The scattering parameter of the screened Coulomb potential of a 1s cloud in the d wave, bounded by its Born series

In the continuum in three dimensions, H = −∇² + g v(r) (ħ = 1, mass ½), with v(r) = (1 + 1/r)e^(−2r). At zero energy and ℓ = 2 the radial function R approaches r² − a/r³. How tightly do N Born terms confine a at g = 800 and g = −25, and what changes with ℓ = 3?

Bounds are rounded outwards (lower ones down, upper ones up), as is the limit on the eigenvalues x, but coefficients in formulas go to the nearest. Percentages, except shares of μ, come from the printed numbers.

In the Born series a = m₀g − m₁g² + m₂g³ − …, each order inserts v and the zero-energy Green function min(r, s)²/(5 max(r, s)³) once more. Piecewise Taylor polynomials enclose these nested integrals in 0.7 s:

m₀ = ∫ r⁶ v dr/5 = 3/2 = 1.5
m₁ ≈ 0.009228516, m₂ ≈ 0.0001665717, m₃ ≈ 4.284352×10⁻⁶, m₄ ≈ 1.286360×10⁻⁷, m₅ ≈ 4.171910×10⁻⁹, m₆ ≈ 1.410261×10⁻¹⁰

These are moments of a positive measure μ on the eigenvalues x of the Birman–Schwinger kernel K = √v (−∇²)⁻¹ √v, and a = ∫ g dμ/(1 + gx). Here Tr K = 3/20 = 0.15 and Tr K⁴ ≈ 1.9564×10⁻⁶, which exceeds each x⁴, so 0 < x < 1/26. For g > −26, Jensen's inequality for dμ shows that 1.50000g/(1 + 0.00615234g) is below a for repulsion and above it for attraction. For x dμ it gives a ≤ 1.50000g − 0.00922852g²/(1 + 0.0180497g). For (1 − 26x)dμ, whose mean is (m₁ − 26m₂)/(m₀ − 26m₁) ≈ 0.00388684, it gives a ≥ 1.40171g/(1 + 0.00388684g) + 0.0982872g/(1 + g/26). With m₀m₂ − m₁² ≈ 0.00016469, m₀m₃ − m₁m₂ ≈ 4.8893×10⁻⁶ and m₁m₃ − m₂² ≈ 1.1792×10⁻⁸, the two-point Gauss rule sharpens the first formula to (1.50000g + 0.0353030g²)/(1 + 0.0296876g + 0.0000716008g²). Decimals are shown rounded, while these formulas, the Born sums and the bounds use unrounded ones. The tables use such rules for N moments, fixing nodes at the ends of the range as needed (Radau, Lobatto), and gaps are relative to a as found by direct integration.

At g = 800 the series diverges, its radius being below m₀/m₁ ≈ 162.5:
N | Born sum | lower | upper | gap
1 | 1200 | 37 | 1200 | 230%
2 | −4706 | 202 | 1015 | 161%
3 | 80580 | 275 | 818 | 108%
4 | −1674000 | 337 | 711 | 74%
5 | 4.048×10⁷ | 387 | 648 | 52%
6 | −1.053×10⁹ | 423 | 606 | 36%
7 | 2.852×10¹⁰ | 441 | 566 | 25%
Direct integration (uncertified) gives 505, so the upper bound has 55% of the slack at N = 4.

At g = −25 the sector has no bound state, since 25 < 26:
N | Born sum | lower | upper | gap
1 | −37.50 | −975 | −37.5 | 1630%
2 | −43.27 | −188 | −44.3 | 250%
3 | −45.87 | −102.8 | −48.0 | 95%
4 | −47.54 | −81.0 | −51.0 | 52%
5 | −48.80 | −72.7 | −53.7 | 33%
6 | −49.82 | −68.2 | −55.8 | 22%
7 | −50.68 | −64.8 | −56.95 | 14%
Direct integration (uncertified) gives −57.48, so the four-term sum misses by 17% and the Gauss rule by 11%.

With ℓ = 3, R approaches r³ − a/r⁴:
m₀ = ∫ r⁸ v dr/7 = 225/16 = 14.0625
m₁ ≈ 0.01726423, m₂ ≈ 0.0001049393, m₃ ≈ 1.112306×10⁻⁶
Now Tr K = 3/28 ≈ 0.10714 and Tr K³ ≈ 0.000012029, so 0 < x < 1/43. For g > −43, 13.8920g/(1 + 0.000957336g) + 0.170491g/(1 + g/43) ≤ a ≤ 14.0625g − 0.0172642g²/(1 + 0.00607842g). At g = 800 that is 6300 ≤ a ≤ 9366, around the integrated 8079, a gap of 38% instead of 108%. The Gauss rule (14.0625g + 0.147883g²)/(1 + 0.0117438g + 6.95522×10⁻⁶ g²) gives a ≥ 7132. Numerically, the largest x is 1/51.01 instead of 1/27.94, and its share of μ 0.39% instead of 4.1%.